Five quantum particles joined as a zigzag strip of three triangles: bounds from springs

Five distinguishable particles of mass 1, except that numbers 1 and 5 have mass 10, move in the three-dimensional continuum at zero total momentum. They are bonded along 12, 13, 23, 24, 34, 35, 45, and H = Σpᵢ²/2mᵢ + Σ_bonds v(r), with ħ = 1. Bound the ground-state energy E for v = −1/r and v = r^(3/2).

Bounds are rounded outwards (lower ones down, upper ones up), and the constants in their formulas in the safe direction. Percentages come from the printed numbers.

If the kinetic energy is at least Σap², with each p conjugate to its bond, then E is at least the sum of the lowest levels e(a) of ap² + v. The naive split divides each particle's 1/2m equally among its bonds. Any springs kr²/2 on the bonds give a split that wastes nothing: if their ground state has ⟨r²⟩ = (3/2)D on a bond, then a = kD²/2 and p = Σₗ⟨rₗ·r⟩pₗ/⟨r²⟩ (optimized Hall–Post). In the tables D, a and e are rounded down in turn, and sums count each bond of a row. For k = 1 the normal modes' z = ω² solve (10z² − 42z + 7)(10z² − 62z + 69) = 0, and are 0.174, 1.45, 4.03, 4.75, so Σω = ΣD ≈ 5.808.
bonds | naive a | D | a
12, 45 | 1/40 + 1/6 = 23/120 | 0.746818 | 0.278868
13, 35 | 1/40 + 1/8 = 3/20 | 0.688244 | 0.236839
23, 34 | 1/6 + 1/8 = 7/24 | 0.957575 | 0.458474
24 | 1/6 + 1/6 = 1/3 | 1.022528 | 0.522781

For v = −1/r, scaling gives e(a) = −0.25/a. The best springs obey k ∝ 1/D^(3/2), solved by iteration (0.04 s) and rounded.
bond | naive e | e at k = 1 | tuned k | D | a | e
12 (×2) | −1.3044 | −0.8965 | 0.73 | 0.9378 | 0.3210 | −0.7789
13 (×2) | −1.6667 | −1.0556 | 1 | 0.7590 | 0.2880 | −0.8681
23 (×2) | −0.8572 | −0.5453 | 0.46 | 1.2792 | 0.3763 | −0.6644
24 | −0.7500 | −0.4783 | 0.36 | 1.5005 | 0.4052 | −0.6170
Summing over bonds gives E ≥ −8.4066 (naive), −5.4731 (k = 1) and −5.2398 (tuned k). Parabolas α + 0.454 kr²/2 that touch v lie above it, so envelope theory gives Σα + (3/2)Σω ≤ −6.9818 + 6.9068 × √0.454, and E ≤ −2.3280. A Gaussian with variances sD has ⟨H⟩ ≤ 1.7267/s − 5.5416/√s, so E ≤ −4.4462 at s = 0.388. Write it as exp(−ρ²/4s). Any function of this hyperradius ρ sees at most −0.57557∇² − 17.966/ρ in 12 dimensions, the operator that reproduces those terms, so E ≤ −4.6346. A sum of 50 Gaussians reaches −4.8697 (6.9 s).
Thus −5.2398 ≤ E ≤ −4.8697. Relative to the best upper bound, the three splits fall short by 73%, 12% and 7.6%, and the envelope misses by 52%. Tuning the springs closes 39% of the gap left at k = 1.

For v = r^(3/2), scaling gives e(a) ≥ 2.70809 a^(3/7). The best springs obey k ∝ 1/D^(1/4), solved by iteration (0.03 s) and rounded.
bond | naive e | e at k = 1 | tuned k | D | a | e
12 (×2) | 1.334 | 1.56666 | 0.98 | 0.761922 | 0.284457 | 1.58004
13 (×2) | 1.201 | 1.46073 | 1 | 0.695988 | 0.242199 | 1.47481
23 (×2) | 1.597 | 1.93870 | 0.92 | 0.988499 | 0.449479 | 1.92231
24 | 1.691 | 2.05089 | 0.9 | 1.065051 | 0.510450 | 2.03001
Summing over bonds gives E ≥ 9.955 (naive), 11.98307 (k = 1) and 11.98433 (tuned k). Parabolas α + 1.57 kr²/2 that touch v lie above it, so envelope theory gives Σα + (3/2)Σω ≤ 1.759 + 8.495 × √1.57, and E ≤ 12.404. A Gaussian with variances sD has ⟨H⟩ ≤ 2.12353/s + 13.3009 s^(3/4), so E ≤ 11.9942 at s = 0.413. Functions of its hyperradius see at most −0.707844∇² + 2.09499 ρ^(3/2) in 12 dimensions, so E ≤ 11.9910. A sum of 50 Gaussians reaches 11.9883 (9.5 s).
Thus 11.98433 ≤ E ≤ 11.9883. Relative to the best upper bound, the three splits fall short by 17%, 0.044% and 0.033%, and the envelope misses by 3.5%. Tuning the springs closes 24% of the gap left at k = 1.